Counting the levels of FeH²⁶⁺ under −12.5 at R = 2

An electron in ℝ³ has H = −½Δ − 26/r_A − 1/r_B in atomic units, with A and B fixed 2 apart. How many states, not counting spin, lie below E = −12.5?

Intervals for energies are rounded outwards (lower ends down, upper ends up). The percentage comes from the printed numbers.

The united atom, of charge 27, has n < 27/5 there, or 1 + 4 + 9 + 16 + 25 = 55 states. The classical phase space holds 49.9. None of this is a proof.

With ξ = (r_A+r_B)/2, η = (r_B−r_A)/2 and axial angular momentum ±m, 2r_Ar_B(H + 12.5) splits into
X = −∂(ξ²−1)∂ + m²/(ξ²−1) + 25(ξ²−1) − 54ξ and Y = −∂(1−η²)∂ + m²/(1−η²) + 25(1−η²) − 50η.
Its positive prefactor keeps the number of negative directions, so each pair of eigenvalues with αᵢ + βⱼ < 0 is one level under −12.5, whose united-atom name has l = j+m and n = i+l+1. On Laguerre and Legendre series X and Y are diagonal plus squares. Dropping all squares gives αᵢ ≥ 10(2i+m+1) − m²/4 − 77.76 and βⱼ ≥ l(l+1) − 50. Keeping the squares among the first N and L coefficients raises these floors, and setting the other coefficients to zero gives ceilings. That brackets the number of levels at each m:
N | L | m=0 | m=1 | m=2 | m=3 | m=4 | m≥5 | states | time
0 | 0 | 0–48 | 0–36 | 0–27 | 0–19 | 0–12 | 0–11 | 0–258 | 1 ms
2 | 3 | 5–41 | 3–28 | 3–19 | 1–11 | 1–5 | 0–1 | 21–169 | 9 ms
3 | 5 | 9–31 | 6–21 | 5–10 | 3–4 | 1 | 0 | 39–103 | 10 ms
4 | 7 | 12–23 | 10–14 | 6 | 3 | 1 | 0 | 52–71 | 10 ms
5 | 9 | 15–17 | 10 | 6 | 3 | 1 | 0 | 55–57 | 20 ms
6 | 12 | 15 | 10 | 6 | 3 | 1 | 0 | 55 | 20 ms

Here are the eigenvalues, each certified to a unit in its last place, and the last β with which each α has a negative sum. All of them grow with m, so the first empty m ends the list.
m = 0: α = −49.9, −36.3, −17.8, 4.3, 29.5, 57.3, …; β = −36.6, −11.0, 11.7, 30.8, 45.1, 52.8, …. −49.9 pairs up to 45.1 (1sσ to 5gσ); −36.3 pairs up to 30.8 (2sσ to 5fσ); −17.8 pairs up to 11.7 (3sσ to 5dσ); 4.3 pairs up to −11.0 (4sσ, 5pσ); 29.5 pairs up to −36.6 (5sσ).
m = 1: α = −44.7, −28.2, −7.7, 16.1, 42.7, …; β = −23.0, 1.2, 22.3, 39.5, 51.7, …. −44.7 pairs up to 39.5 (2pπ to 5gπ); −28.2 pairs up to 22.3 (3pπ to 5fπ); −7.7 pairs up to 1.2 (4pπ, 5dπ); 16.1 pairs up to −23.0 (5pπ).
m = 2: α = −39.0, −20.0, 2.4, 27.7, …; β = −9.1, 13.8, 33.3, 48.9, …. −39.0 pairs up to 33.3 (3dδ to 5gδ); −20.0 pairs up to 13.8 (4dδ, 5fδ); 2.4 pairs up to −9.1 (5dδ).
m = 3: α = −32.8, −11.7, 12.3, …; β = 5.2, 26.8, 45.0, …. −32.8 pairs up to 26.8 (4fφ, 5gφ); −11.7 pairs up to 5.2 (5fφ).
m = 4: α = −26.4, −3.4, …; β = 20.0, 40.4, …. −26.4 pairs up to 20.0 (5gγ).
m = 5: α = −19.7, …; β = 35.4, …. No sum is negative.
That makes exactly 15 + 2×(10 + 6 + 3 + 1) = 55 states.

The last level in is 5sσ, in [−13.9, −13.8], and the first out is 6hσ, in [−11.0, −10.9]. Phase space was 9.3% too low.

At R = 1, X's last terms become 6.25(ξ²−1) − 27ξ, and Y's 6.25(1−η²) − 25η.
m = 0: α = −31.0, −24.0, −14.9, −2.6, 12.2, 29.2, …; β = −17.0, −1.8, 10.9, 20.6, 27.3, 35.8, …. −31.0 pairs up to 27.3 (1sσ to 5gσ); −24.0 pairs up to 20.6 (2sσ to 5fσ); −14.9 pairs up to 10.9 (3sσ to 5dσ); −2.6 pairs up to −1.8 (4sσ, 5pσ); 12.2 pairs up to −17.0 (5sσ).
m = 1: α = −30.2, −20.9, −9.7, 4.1, 20.0, …; β = −8.7, 5.4, 17.0, 26.3, 35.6, …. −30.2 pairs up to 26.3 (2pπ to 5gπ); −20.9 pairs up to 17.0 (3pπ to 5fπ); −9.7 pairs up to 5.4 (4pπ, 5dπ); 4.1 pairs up to −8.7 (5pπ).
m = 2: α = −28.7, −17.6, −4.6, 10.4, …; β = 0.1, 13.3, 24.5, 35.0, …. −28.7 pairs up to 24.5 (3dδ to 5gδ); −17.6 pairs up to 13.3 (4dδ, 5fδ); −4.6 pairs up to 0.1 (5dδ).
m = 3: α = −26.9, −14.1, 0.3, …; β = 9.6, 22.4, 34.2, …. −26.9 pairs up to 22.4 (4fφ, 5gφ); −14.1 pairs up to 9.6 (5fφ).
m = 4: α = −24.7, −10.5, …; β = 20.0, 33.0, …. −24.7 pairs up to 20.0 (5gγ).
m = 5: α = −22.3, …; β = 31.6, …. No sum is negative.
That makes exactly 15 + 2×(10 + 6 + 3 + 1) = 55 states.

At R = 4, X's last terms become 100(ξ²−1) − 108ξ, and Y's 100(1−η²) − 100η.
m = 0: α = −93.0, −59.8, −22.0, 19.8, 65.0, 113.4, …; β = −76.3, −30.5, 11.9, 50.5, 84.5, 112.0, …. −93.0 pairs up to 84.5 (1sσ to 5gσ); −59.8 pairs up to 50.5 (2sσ to 5fσ); −22.0 pairs up to 11.9 (3sσ to 5dσ); 19.8 pairs up to −30.5 (4sσ, 5pσ); 65.0 pairs up to −76.3 (5sσ).
m = 1: α = −77.6, −42.0, −2.1, 41.5, 88.4, …; β = −52.5, −8.3, 32.2, 68.7, 100.0, …. −77.6 pairs up to 68.7 (2pπ to 5gπ); −42.0 pairs up to 32.2 (3pπ to 5fπ); −2.1 pairs up to −8.3 (4pπ, 5dπ); 41.5 pairs up to −52.5 (5pπ).
m = 2: α = −62.0, −24.1, 17.8, 63.1, …; β = −28.6, 13.9, 52.6, 86.8, …. −62.0 pairs up to 52.6 (3dδ to 5gδ); −24.1 pairs up to 13.9 (4dδ, 5fδ); 17.8 pairs up to −28.6 (5dδ).
m = 3: α = −46.2, −6.1, 37.7, …; β = −4.4, 36.4, 73.1, …. −46.2 pairs up to 36.4 (4fφ, 5gφ); −6.1 pairs up to −4.4 (5fφ).
m = 4: α = −30.2, 12.0, …; β = 20.0, 59.1, …. −30.2 pairs up to 20.0 (5gγ).
m = 5: α = −14.0, …; β = 44.7, …. No sum is negative.
That makes exactly 15 + 2×(10 + 6 + 3 + 1) = 55 states.